Ground state of a quantum graph with one independent loop and seven Dirichlet ends

The wires are BD, GJ, IK, HO, HO, LO, MO of length 2; AB, BE, EF, EH, FG, JL, JM, LM, IO of length 3; BC, GI, FO, GO of length 6. On each, the Hamiltonian is −d²/dx². At an end marked O, ψ = 0. At the vertices A to M, ψ is continuous and its outgoing slopes add up to zero. Bound the lowest level λ₁.

Bounds are rounded outwards (lower ones down, upper ones up), and the tabulated energies are rounded up. Gaps come from the printed bounds.

The total length is 65, and cutting AB, BC, BD, BE or IK would isolate a part from O, so rearrangement onto an interval with one free end gives λ₁ ≥ π²/16900 ≥ 0.000584.

The torsion function w solves −w″ = 1. Its vertex values, named after the vertices, obey Σ(own − neighbour's)/ℓ = Σℓ/2, summed over a vertex's wires, of lengths ℓ:

2A − 2B = 9
−2A + 8B − C − 3D − 2E = 42
−B + C = 18
−B + D = 2
−2B + 6E − 2F − 2H = 27
−2E + 5F − 2G = 36
−2F + 7G − I − 3J = 51
−2E + 8H = 21
−G + 6I − 3K = 33
−3G + 7J − 2L − 2M = 24
−I + K = 2
−2J + 7L − 2M = 24
−2J − 2L + 7M = 24

So (A, B, C, D, E, F, G, H, I, J, K, L, M) = (62535, 59646, 71202, 60930, 35571, 27822, 22428, 10578, 15822, 17596, 17106, 10120, 10120)/642.

wire | ℓ | w, with x from the first end | maximum | ∫w | ∫w²
AB | 3 | 20845/214 − x²/2 | 97.41 at A | 287.7 | 27599.6
BC | 6 | 9941/107 + 6x − x²/2 | 110.91 at C | 629.4 | 66205.1
BD | 2 | 9941/107 + 2x − x²/2 | 94.91 at D | 188.5 | 17763.0
BE | 3 | 9941/107 − 11x − x²/2 | 92.91 at B | 224.7 | 17184.9
EF | 3 | 11857/214 − 270x/107 − x²/2 | 55.41 at E | 150.4 | 7573.3
EH | 3 | 11857/214 − 1228x/107 − x²/2 | 55.41 at E | 110.1 | 4418.0
FG | 3 | 4637/107 − 835x/642 − x²/2 | 43.34 at F | 119.7 | 4790.5
GI | 6 | 3738/107 + 275x/214 − x²/2 | 35.76 at x = 275/214 | 196.7 | 6514.7
GJ | 2 | 3738/107 − 887x/321 − x²/2 | 34.93 at G | 63.0 | 1994.6
IK | 2 | 2637/107 + 2x − x²/2 | 26.64 at K | 52.0 | 1350.4
JL | 3 | 8798/321 − 1529x/642 − x²/2 | 27.41 at J | 67.0 | 1530.9
JM | 3 | 8798/321 − 1529x/642 − x²/2 | 27.41 at J | 67.0 | 1530.9
LM | 3 | 5060/321 + 3x/2 − x²/2 | 16.89 at x = 3/2 | 49.5 | 818.4
FO | 6 | 4637/107 − 2711x/642 − x²/2 | 43.34 at F | 148.0 | 4601.0
GO | 6 | 3738/107 − 302x/107 − x²/2 | 34.93 at G | 122.8 | 3134.5
HO | 2 | 1763/107 − 1549x/214 − x²/2 | 16.48 at H | 17.1 | 192.2
HO | 2 | 1763/107 − 1549x/214 − x²/2 | 16.48 at H | 17.1 | 192.2
IO | 3 | 2637/107 − 1437x/214 − x²/2 | 24.64 at I | 39.2 | 664.8
LO | 2 | 5060/321 − 2209x/321 − x²/2 | 15.76 at L | 16.4 | 176.4
MO | 2 | 5060/321 − 2209x/321 − x²/2 | 15.76 at M | 16.4 | 176.4

For a positive function, the least value of −w″/w is a lower bound (Barta), so λ₁ ≥ 1/max w ≥ 0.009016. As a trial state, w gives λ₁ ≤ ∫w/∫w² ≈ 2583/168412, at most 0.01534.

Grounding one more vertex (ψ = 0 there) gives a lowest level of at most λ₂. The new torsion function peaks at 48.47 for A, 29.46 for B, 45.10 for C, 41.81 for D, 111/2 for E, 603/7 for F, 905/9 for G, 3203/32 for H, 3167/29 for I, 2025/19 for J, 110.0 for K, 109.6 for L and 109.6 for M. With B grounded it has A = 9/2, C = 18, D = 2, E = 5557/382, F = 4561/191, G = 5186/191, H = 1196/191, I = 12635/573, J = 39682/1719, K = 13781/573, L = 24124/1719, M = 24124/1719 and peaks on GI, so Barta gives λ₂ ≥ 0.0339.

With more digits, the energy of w is 2582.889/168411.9 ≈ 0.0153367, and its variance is 65/168411.9 − 0.0153367² ≈ 0.00015074. Temple's bound is 0.0153367 − 0.00015074/(0.0339 − 0.0153367), so λ₁ ≥ 0.00721, no better than Barta's 0.009016. Each further step solves −v″ = w and replaces w by v. The table gives its energy and variance, and Temple's bound both with λ₂ ≥ 0.0339 and with λ₂ ≥ 0.047, which an exact count of levels proves.

step | upper | variance | lower, with 0.0339 | with 0.047 | smaller gap/upper | time so far
1 | 0.01534 | 0.00015074 | 0.00721 | 0.01057 | 31% | <1 ms
2 | 0.012702 | 7.11×10⁻⁶ | 0.01236 | 0.01249 | 1.7% | 4 ms
3 | 0.0125121 | 5.0×10⁻⁷ | 0.012488 | 0.012497 | 0.12% | 7 ms
4 | 0.0124988 | 3.5×10⁻⁸ | 0.0124971 | 0.0124977 | 0.0088% | 10 ms